Temple and Schur bounds for Cr₄ as a cubane

All 4 sites are Cr³⁺ (s = 3/2). H = Σ J Sᵢ·Sⱼ over 6 bonds (model values, cm⁻¹):
J = 12 on 1–2, 1–3, 2–3, 3–4
J = 10 on 2–4
J = 8 on 1–4
Bound E(S), the lowest energy of total spin S, and find the ground state's spin.

Bounds are rounded outwards (lower ones down, upper ones up), and the terms of Schur's sum are rounded up. Errors and differences come from the printed numbers.

With S(…) summing spins, H is H₀ = 8 S₁·S₄ + 12 S(1,4)·S₃ + 12 S(1,3,4)·S₂ plus V = −2 S₂·S₄. If S(1,4) and S(1,3,4) have spins a and b, H₀ has Kambe's levels ε = −2 a(a+1) + 6 S(S+1) − 75. Also −2 S₂·S₄ ≥ −2×(3/2)×(3/2) = −4.5.

By Weyl, a sector's nth level is at least its nth ε − 4.5; ρ is this bound for n = 2. Its first Kambe state has ⟨H⟩ = η ≥ E, where each bond of V adds J × projection factors × the dot product of the groups it joins. V's squared elements w to other states follow from 6j symbols, and only nonzero ones are listed. Temple gives E ≥ η − Σw/(ρ − η) if η < ρ. The Schur complement gives E ≥ L if L < ρ and Σ w/(ε − 4.5 − L) ≤ η − L.

S = 0, 4 multiplets: (a, b) = (3, 3/2) at ε = −99, (2, 3/2) at −87, (1, 3/2) at −79, (0, 3/2) at −75.
  η = −99 − 2×(4/5)×(−15/4) = −93, and ρ = −91.5.
  To (2, 3/2) at −87: w = 2²×63/80 = 3.15
  Temple: E ≥ −93 − 3.15/1.5 ≥ −95.100.
  Schur: L = −94.177 works, as 3.15/2.677 ≤ 1.1767 ≤ 1.177.

S = 1, 9 multiplets: (a, b) = (3, 3/2) at ε = −87, (3, 5/2) at −87, (2, 1/2) at −75, (2, 3/2) at −75, …
  η = −87 − 2×(4/5)×(−11/4) = −82.6. The lowest ε is degenerate, so Weyl's E ≥ −91.5 stands.

Diagonalization certifies −93.36237 ≤ E(0) ≤ −93.36236. Errors from that upper end, relative to η − E ≈ −93 + 93.36236 = 0.36236, with Schur and Ritz keeping the lowest Kambe states exactly:
  Weyl: ≥ −103.5 (2798%)
  Temple: ≥ −95.100 (480%)
  1 state: ≥ −94.177 (225%), ≤ −93 (100%)
  2 states: ≥ −93.375 (3.5%), ≤ −93.337 (7.0%)
  3 states: ≥ −93.36300 (0.18%), ≤ −93.3605 (0.51%)
With the true second level, about −85.330, in place of ρ, Temple's formula would give −93 − 3.15/7.67 ≈ −93.411, an error of 13%.

For other spins Weyl gives E(2) ≥ −67.5 from (3, 3/2), E(3) ≥ −31.5 from (3, 3/2), E(4) ≥ 16.5 from (3, 5/2), and no less for the rest. So S = 0 is lowest, by between −91.5 + 93.36236 = 1.86236 and −82.6 + 93.36237 = 10.76237 cm⁻¹.